Bottom of the lowest band, from local energies, in a hexagonal lattice with space group P6/mcc

A particle in the infinite continuum has H = −∇² + V, where

V = −0.6 C₁
C₁ = [cos(3x − 2y) − cos(3x − y) − cos(2x − 3y) + cos(2x + y) + cos(x − 3y) − cos(x + 2y)] cos z

The coordinates are the phases bᵢ·r of the cell's reciprocal basis, so ∇² = ∂x² + ∂x∂y + ∂y² + 0.25∂z², with energies in units of ħ²b₁²/2m. Reciprocal vectors G = (h, j, l) have integer entries, and |G|² = h² + hj + j² + 0.25l². Bound the least energy E₀, which is measured from V's mean.

Bounds and percentage ranges are rounded outwards (lower limits down, upper ones up). Percentages come from the printed numbers.

Term by term V ≥ −(0.6×6) = −3.6, and subdividing the cell proves V ≥ v = −2.32. To improve on E₀ ≥ −2.32, write H = (∇ + ∇S)†·(∇ + ∇S) + ε, with S real and periodic. Here ε = V + ∇²S − |∇S|² is the local energy of exp(−S). The first term is nonnegative and annihilates exp(−S), so min ε ≤ E₀ ≤ max ε (Barta).

Build S from C₁. Each symmetrized wave C below has −∇²C = tC, so its coefficient in ∇Cᵢ·∇Cⱼ is that in CᵢCⱼ times (tᵢ + tⱼ − t)/2.

wave | t | size at most
C₁ | 7.25 | 6
C₂ = cos x + cos y + cos(x − y) | 1 | 3
C₃ = cos 2z | 1 | 1
C₄ = [cos x + cos y + cos(x − y)] cos 2z | 2 | 3
C₅ = cos(2x − y) + cos(x − 2y) + cos(x + y) | 3 | 3
C₆ = [cos(2x − y) + cos(x − 2y) + cos(x + y)] cos 2z | 4 | 3
C₇ = cos(3x − 2y) + cos(3x − y) + cos(2x − 3y) + cos(2x + y) + cos(x − 3y) + cos(x + 2y) | 7 | 6
C₈ = [cos(3x − 2y) + cos(3x − y) + cos(2x − 3y) + cos(2x + y) + cos(x − 3y) + cos(x + 2y)] cos 2z | 8 | 6
C₉ = cos(4x − 2y) + cos(2x − 4y) + cos(2x + 2y) | 12 | 3
C₁₀ = [cos(4x − 2y) + cos(2x − 4y) + cos(2x + 2y)] cos 2z | 13 | 3
C₁₁ = cos 4x + cos 4y + cos(4x − 4y) | 16 | 3
C₁₂ = [cos 4x + cos 4y + cos(4x − 4y)] cos 2z | 17 | 3
C₁₃ = cos(5x − 4y) + cos(5x − y) + cos(4x − 5y) + cos(4x + y) + cos(x − 5y) + cos(x + 4y) | 21 | 6
C₁₄ = [cos(5x − 4y) + cos(5x − y) + cos(4x − 5y) + cos(4x + y) + cos(x − 5y) + cos(x + 4y)] cos 2z | 22 | 6
C₁₅ = cos 5x + cos 5y + cos(5x − 5y) | 25 | 3
C₁₆ = [cos 5x + cos 5y + cos(5x − 5y)] cos 2z | 26 | 3
C₁₇ = cos(6x − 3y) + cos(3x − 6y) + cos(3x + 3y) | 27 | 3
C₁₈ = cos(6x − 4y) + cos(6x − 2y) + cos(4x − 6y) + cos(4x + 2y) + cos(2x − 6y) + cos(2x + 4y) | 28 | 6
C₁₉ = [cos(6x − 3y) + cos(3x − 6y) + cos(3x + 3y)] cos 2z | 28 | 3
C₂₀ = [cos(6x − 4y) + cos(6x − 2y) + cos(4x − 6y) + cos(4x + 2y) + cos(2x − 6y) + cos(2x + 4y)] cos 2z | 29 | 6

C₁² = 3/2 − (1/2) C₂ + (3/2) C₃ − (1/2) C₄ − (1/2) C₅ − (1/2) C₆ + (1/2) C₇ + (1/2) C₈ − (1/2) C₉ − (1/2) C₁₀ − (1/2) C₁₁ − (1/2) C₁₂ + (1/2) C₁₃ + (1/2) C₁₄ − (1/2) C₁₅ − (1/2) C₁₆ − (1/2) C₁₇ + (1/4) C₁₈ − (1/2) C₁₉ + (1/4) C₂₀, so |∇C₁|² = 87/8 − (27/8) C₂ + (81/8) C₃ − (25/8) C₄ − (23/8) C₅ − (21/8) C₆ + (15/8) C₇ + (13/8) C₈ − (5/8) C₉ − (3/8) C₁₀ + (3/8) C₁₁ + (5/8) C₁₂ − (13/8) C₁₃ − (15/8) C₁₄ + (21/8) C₁₅ + (23/8) C₁₆ + (25/8) C₁₇ − (27/16) C₁₈ + (27/8) C₁₉ − (29/16) C₂₀

For S = s₁C₁, ε has mean −10.875 s₁², and its terms include C₁ times −0.6 − 7.25 s₁.

The coefficient −12/145 would make ∇²S cancel V. Tuned for a term-by-term estimate, S = −0.082 C₁ gives
ε = −0.0731235 − 0.0055 C₁ + 0.0226935 C₂ − 0.0680805 C₃ + 0.0210125 C₄ + 0.0193315 C₅ + 0.0176505 C₆ − 0.0126075 C₇ − 0.0109265 C₈ + 0.0042025 C₉ + 0.0025215 C₁₀ − 0.0025215 C₁₁ − 0.0042025 C₁₂ + 0.0109265 C₁₃ + 0.0126075 C₁₄ − 0.0176505 C₁₅ − 0.0193315 C₁₆ − 0.0210125 C₁₇ + 0.01134675 C₁₈ − 0.0226935 C₁₉ + 0.01218725 C₂₀.
The waves add up to at most 1.04917 in size, so E₀ ≥ −1.1223.

Tuned for the true minimum, S = −0.073 C₁ gives
ε = −0.057952875 − 0.07075 C₁ + 0.017985375 C₂ − 0.053956125 C₃ + 0.016653125 C₄ + 0.015320875 C₅ + 0.013988625 C₆ − 0.009991875 C₇ − 0.008659625 C₈ + 0.003330625 C₉ + 0.001998375 C₁₀ − 0.001998375 C₁₁ − 0.003330625 C₁₂ + 0.008659625 C₁₃ + 0.009991875 C₁₄ − 0.013988625 C₁₅ − 0.015320875 C₁₆ − 0.016653125 C₁₇ + 0.0089926875 C₁₈ − 0.017985375 C₁₉ + 0.0096588125 C₂₀.
Subdivision proves −0.4343 ≤ ε ≤ 0.274 everywhere.

Since min ε is concave in S, it can be maximized numerically, and then proved by subdivision. The listed waves join S in order of their terms' sizes in the last ε above. The shortfall is measured from the upper end of −0.0790 ≤ E₀ ≤ −0.0789, which Ritz's method and a Schur complement give in 476 fully symmetric functions (the ground state is positive, so it has that symmetry).

waves in S | rounded coefficient of C₁ | E₀ ≥ | relative shortfall | time
C₁ | −0.073 | −0.4343 | 450% | 0.2 s
+ C₇, C₁₄ | −0.079 | −0.3513 | 345% | 1.6 s
+ C₂, C₃, C₂₀ | −0.078 | −0.2269 | 188% | 0.8 s
+ C₄, C₈, C₁₃, C₁₈, C₁₉ | −0.081 | −0.1630 | 107% | 0.8 s
+ C₅, C₆, C₉, C₁₀, C₁₁, C₁₂, C₁₅, C₁₆, C₁₇ | −0.083 | −0.1023 | 30% | 1.1 s

The dual of the first row minimizes the energy over densities subject only to the uncertainty relation ⟨−∇²⟩ ≥ (841/64) ⟨C₁⟩²/⟨87/8 − (27/8) C₂ + (81/8) C₃ − (25/8) C₄ − (23/8) C₅ − (21/8) C₆ + (15/8) C₇ + (13/8) C₈ − (5/8) C₉ − (3/8) C₁₀ + (3/8) C₁₁ + (5/8) C₁₂ − (13/8) C₁₃ − (15/8) C₁₄ + (21/8) C₁₅ + (23/8) C₁₆ + (25/8) C₁₇ − (27/16) C₁₈ + (27/8) C₁₉ − (29/16) C₂₀⟩. These means are uncertified:

mean of | relaxed density | ground state
C₁ | 1.3 | 0.3
−∇² | 0.34 | 0.088

Second-order perturbation theory gives −0.6²×(3/2)/7.25 ≈ −0.074483, which is provably too high, by 5.5% to 5.8% of |E₀|.